A wire network of eight cells at flux 1/12 per square

1 2 · ·
3 4 · ·
5 6 7 8

Equal digits mark the unit squares of one cell, and thin wires follow the cells' outlines. With f = 1/12 flux quanta per square, bound the lowest eigenvalue λ of (−i d/ds − a)², where a is the vector potential along a wire and junctions are Kirchhoff. In a superconductor, λ sets the Little–Parks shift of Tc.

Bounds are rounded outwards (lower ones down, upper ones up). Percentages come from the printed bounds.

From the picture's lower left corner, the junctions are at A(1, 3), B(0, 2), C(1, 2), D(2, 2), E(0, 1), F(1, 1), G(2, 1), H(3, 1), I(1, 0), J(2, 0), K(3, 0). A ring of length P whose flux is δ from an integer costs at least (2πδ/P)². Share out each wire's kinetic energy among rings:

cells enclosed | wires | P | flux | level | share | share×level ≥
1 | AB AC BC | 4 | 1/12 | π²/576 | 1/10 | 0.0017
2 | AC AD CD | 4 | 1/12 | π²/576 | 3/10 | 0.0051
5 | EF EI FI | 4 | 1/12 | π²/576 | 3/10 | 0.0051
7 | GH GJ HK JK | 4 | 1/12 | π²/576 | 1/10 | 0.0017
8 | HK HK′ | 4 | 1/12 | π²/576 | 1/2 | 0.0085
1, 2 | AB AD BC CD | 6 | 1/6 | π²/324 | 1/10 | 0.0030
1, 3 | AB AC BE CF EF | 6 | 1/6 | π²/324 | 1/10 | 0.0030
2, 4 | AC AD CF DG FG | 6 | 1/6 | π²/324 | 1/10 | 0.0030
7, 8 | GH GJ HK′ JK | 6 | 1/6 | π²/324 | 3/10 | 0.0091
1, 2, 4 | AB AD BC CF DG FG | 8 | 1/4 | π²/256 | 1/5 | 0.0077
3, 4, 5 | BC BE CD DG EI FG FI | 8 | 1/4 | π²/256 | 1/10 | 0.0038
3, 5, 6 | BC BE CF EI FG GJ IJ | 8 | 1/4 | π²/256 | 1/10 | 0.0038
5, 6, 7 | EF EI FG GH HK IJ JK | 8 | 1/4 | π²/256 | 1/10 | 0.0038
1, 3, 5, 6 | AB AC BE CF EI FG GJ IJ | 10 | 1/3 | π²/225 | 1/5 | 0.0087
2, 4, 6, 7 | AC AD CF DG FI GH HK IJ JK | 10 | 1/3 | π²/225 | 1/10 | 0.0043
1, 2, 3, 4, 6 | AB AD BE DG EF FI GJ IJ | 10 | 5/12 | π²/144 | 1/10 | 0.0068
1, 3, 4, 6, 7 | AB AC BE CD DG EF FI GH HK IJ JK | 12 | 5/12 | 25π²/5184 | 1/10 | 0.0047
1, 2, 3, 4, 6, 7 | AB AD BE DG EF FI GH HK IJ JK | 12 | 1/2 | π²/144 | 1/10 | 0.0068
3, 4, 5, 6, 7, 8 | BC BE CD DG EI GH HK′ IJ JK | 12 | 1/2 | π²/144 | 1/5 | 0.0137

No wire's shares may exceed 1 in all, and each wire collects share×level from every ring through it. The phase θ is for later.

wire | cells beside it | ℓ | θ = 2πf∫x dy | share used | cost per probability
AB | 1 | 2 | 0 | 1 | 0.0017 + 0.0030 + 0.0030 + 0.0077 + 0.0087 + 0.0068 + 0.0047 + 0.0068 = 0.0424
AC | 1, 2 | 1 | −π/6 | 1 | 0.0017 + 0.0051 + 0.0030 + 0.0030 + 0.0087 + 0.0043 + 0.0047 = 0.0305
AD | 2 | 2 | −π/3 | 1 | 0.0051 + 0.0030 + 0.0030 + 0.0077 + 0.0043 + 0.0068 + 0.0068 = 0.0367
BC | 1, 3 | 1 | 0 | 4/5 | 0.0017 + 0.0030 + 0.0077 + 0.0038 + 0.0038 + 0.0137 = 0.0337
BE | 3 | 1 | 0 | 1 | 0.0030 + 0.0038 + 0.0038 + 0.0087 + 0.0068 + 0.0047 + 0.0068 + 0.0137 = 0.0513
CD | 2, 4 | 1 | 0 | 4/5 | 0.0051 + 0.0030 + 0.0038 + 0.0047 + 0.0137 = 0.0303
CF | 3, 4 | 1 | −π/6 | 4/5 | 0.0030 + 0.0030 + 0.0077 + 0.0038 + 0.0087 + 0.0043 = 0.0305
DG | 4 | 1 | −π/3 | 1 | 0.0030 + 0.0077 + 0.0038 + 0.0043 + 0.0068 + 0.0047 + 0.0068 + 0.0137 = 0.0508
EF | 3, 5 | 1 | 0 | 4/5 | 0.0051 + 0.0030 + 0.0038 + 0.0068 + 0.0047 + 0.0068 = 0.0302
EI | 5 | 2 | 0 | 1 | 0.0051 + 0.0038 + 0.0038 + 0.0038 + 0.0087 + 0.0137 = 0.0389
FG | 4, 6 | 1 | 0 | 4/5 | 0.0030 + 0.0077 + 0.0038 + 0.0038 + 0.0038 + 0.0087 = 0.0308
FI | 5, 6 | 1 | −π/6 | 4/5 | 0.0051 + 0.0038 + 0.0043 + 0.0068 + 0.0047 + 0.0068 = 0.0315
GH | 7 | 1 | 0 | 1 | 0.0017 + 0.0091 + 0.0038 + 0.0043 + 0.0047 + 0.0068 + 0.0137 = 0.0441
GJ | 6, 7 | 1 | −π/3 | 4/5 | 0.0017 + 0.0091 + 0.0038 + 0.0087 + 0.0068 = 0.0301
HK | 7, 8 | 1 | −π/2 | 1 | 0.0017 + 0.0085 + 0.0038 + 0.0043 + 0.0047 + 0.0068 = 0.0298
HK′ | 8 | 3 | −2π/3 | 1 | 0.0085 + 0.0091 + 0.0137 = 0.0313
IJ | 6 | 1 | 0 | 1 | 0.0038 + 0.0038 + 0.0087 + 0.0043 + 0.0068 + 0.0047 + 0.0068 + 0.0137 = 0.0526
JK | 7 | 1 | 0 | 1 | 0.0017 + 0.0091 + 0.0038 + 0.0043 + 0.0047 + 0.0068 + 0.0137 = 0.0441

The cheapest wire bounds the whole, so λ ≥ 0.0298, set by HK. From above, London's trial state has constant modulus. If its phase winds (0, 0, 0, 0, 0, 0, 0, 0) times around the cells, its loop currents 2πj obey Kirchhoff's equations, with lengths as resistances and winding − flux as the source:

4j₁ − j₂ − j₃ = −1/12
−j₁ + 4j₂ − j₄ = −1/12
−j₁ + 4j₃ − j₄ − j₅ = −1/12
−j₂ − j₃ + 4j₄ − j₆ = −1/12
−j₃ + 4j₅ − j₆ = −1/12
−j₄ − j₅ + 4j₆ − j₇ = −1/12
−j₆ + 4j₇ − j₈ = −1/12
−j₇ + 4j₈ = −1/12

Thus j ≈ (−0.04847, −0.04886, −0.06171, −0.06362, −0.05140, −0.06057, −0.04393, −0.03182), and Σj×(right side) ≈ 0.034198. Times 4π², over the total length 23, this gives λ ≤ 0.05870. The windings (0, 0, 0, 0, 1, 0, 0, 0) give the next-lowest value, 0.3920.

Solving on each wire gives an exact count. The levels below k² number Σ⌊kℓ/π⌋ plus the negative pivots of the Hermitian matrix with diagonal Σ cot kℓ and off-diagonals −Σexp(iθ)/sin kℓ.

Here every kℓ is below π, so only the pivots count.

k | pivots, A to K | count
0.2398 | 7.94, 9.51, 11.2, 6.82, 7.50, 10.5, 10.8, 7.68, 5.67, 5.75, 0.0018 | 0
0.2399 | 7.93, 9.51, 11.2, 6.81, 7.50, 10.5, 10.8, 7.67, 5.67, 5.75, −0.0022 | 1

The count gives 0.057504 ≤ λ ≤ 0.057553. The rings reach 52% of that upper bound, and London's exceeds it by 2.0%.

The three methods at this and other fields:

flux f | rings' bound, best shares | λ | London's bound | windings
1/16 | 0.0175 | 0.0326 to 0.0327 | 0.0331 | (0, 0, 0, 0, 0, 0, 0, 0)
1/12 | 0.0311 | 0.057504 to 0.057553 | 0.0587 | (0, 0, 0, 0, 0, 0, 0, 0)
1/8 | 0.0627 | 0.125 to 0.126 | 0.133 | (0, 0, 0, 0, 0, 0, 0, 0)
3/16 | 0.119 | 0.228 to 0.229 | 0.298 | (0, 0, 0, 0, 0, 0, 0, 0)
1/4 | 0.195 | 0.321 to 0.322 | 0.432 | (0, 0, 0, 1, 0, 0, 0, 0)
3/8 | 0.183 | 0.458 to 0.459 | 0.590 | (0, 0, 1, 0, 0, 1, 0, 0)
1/2 | 0.308 | 0.432 to 0.433 | 0.559 | (0, 1, 1, 0, 0, 1, 0, 1)